An electron in a hexagonal nanocrystal with 13 facets

In nm, the crystal is cut out by z ≤ 4, x − z ≤ 5 and 2x + z ≤ 8, with their images under rotations by 60° about z. Bound the lowest eigenvalue λ of the continuum −∇² with hard walls, and the confinement energy 38.1λ/m meV for an effective mass of m = 0.2 electron masses.

Bounds are rounded outwards (lower ones down, upper ones up). Gaps, percentages and energies in meV come from the printed bounds.

facet | copies | corners | area | distance from (0, 0, 0) | copies×area/distance
z = 4 | 1 | (−2, −2√3/3, 4), (0, −4√3/3, 4), (2, −2√3/3, 4), (2, 2√3/3, 4), (0, 4√3/3, 4), (−2, 2√3/3, 4) | 8√3 | 4 | 2√3
x − z = 5 | 6 | (0, 0, −5), (13/3, 13√3/9, −2/3), (13/3, −13√3/9, −2/3) | 169√6/27 | 5√2/2 | 676√3/45
2x + z = 8 | 6 | (13/3, −13√3/9, −2/3), (13/3, 13√3/9, −2/3), (2, 2√3/3, 4), (2, −2√3/3, 4) | 133√15/27 | 8√5/5 | 665√3/36

The volume is 32√3/3 + 1690√3/27 + 2128√3/27 = 4106√3/27, and a ball of that volume has a lower level (Faber–Krahn), so λ ≥ 0.6241. A trial state that is constant on scaled copies of the surface gives λ ≤ π²Σ(area/distance)/(3×volume) ≈ π²×61.478/(3×263.40), at most 0.7679.

The section at height z has the area S = 50√3 + 20√3 z + 2√3 z² for −5 ≤ z ≤ −2/3 and 32√3 − 8√3 z + √3 z²/2 for −2/3 ≤ z ≤ 4. By Faber–Krahn in the plane it costs at least V = (2.4048255…)²π/S, so the lowest level of −f″ + Vf is a lower bound. With each slab's least V, integrate −f″ + Vf = 0.555f downwards from f(4) = 0:

down to z | largest S | V ≥ | −f′/f
3.5 | 17.54 | 1.03 | 2.08
3 | 21.65 | 0.839 | 1.10
2.5 | 26.20 | 0.693 | 0.757
2 | 31.18 | 0.582 | 0.559
1.5 | 36.59 | 0.496 | 0.413
1 | 42.44 | 0.428 | 0.289
0.5 | 48.71 | 0.372 | 0.171
0 | 55.43 | 0.327 | 0.050
−0.5 | 62.57 | 0.290 | −0.083
−1 | 65.05 | 0.279 | −0.234
−1.5 | 55.43 | 0.327 | −0.398
−2 | 42.44 | 0.428 | −0.579
−2.5 | 31.18 | 0.582 | −0.795
−3 | 21.65 | 0.839 | −1.07
−3.5 | 13.86 | 1.31 | −1.45
−4 | 7.794 | 2.33 | −1.82
−4.5 | 3.464 | 5.24 | −0.321
−5 | 0.8660 | 20.9 | 4.40

With no node, λ ≥ 0.555. Among states even under x → −x and y → −y, Liu's Crouzeix–Raviart bound (9695 faces) puts the first two levels above 0.611 and 1.15. Given the second, Lehmann–Goerisch turns each Ritz upper bound into a lower one, here with polynomials on 57 tetrahedra:

degree | functions | lower | upper | gap/upper | time
2 | 72 | 0.640 | 0.676 | 5.3% | 20 ms
3 | 246 | 0.6593 | 0.6613 | 0.30% | 40 ms
4 | 588 | 0.66029 | 0.66064 | 0.053% | 80 ms
6 | 2004 | 0.660484 | 0.660533 | 0.0074% | 0.5 s

With 0.660484 ≤ λ ≤ 0.660533, the energy is 125.822 to 125.832 meV, of which Faber–Krahn proves 94% and the slices 84%. The lowest level that is odd under x → −x lies in [1.3405, 1.3419], by the same method, so it is 129.53 to 129.81 meV higher.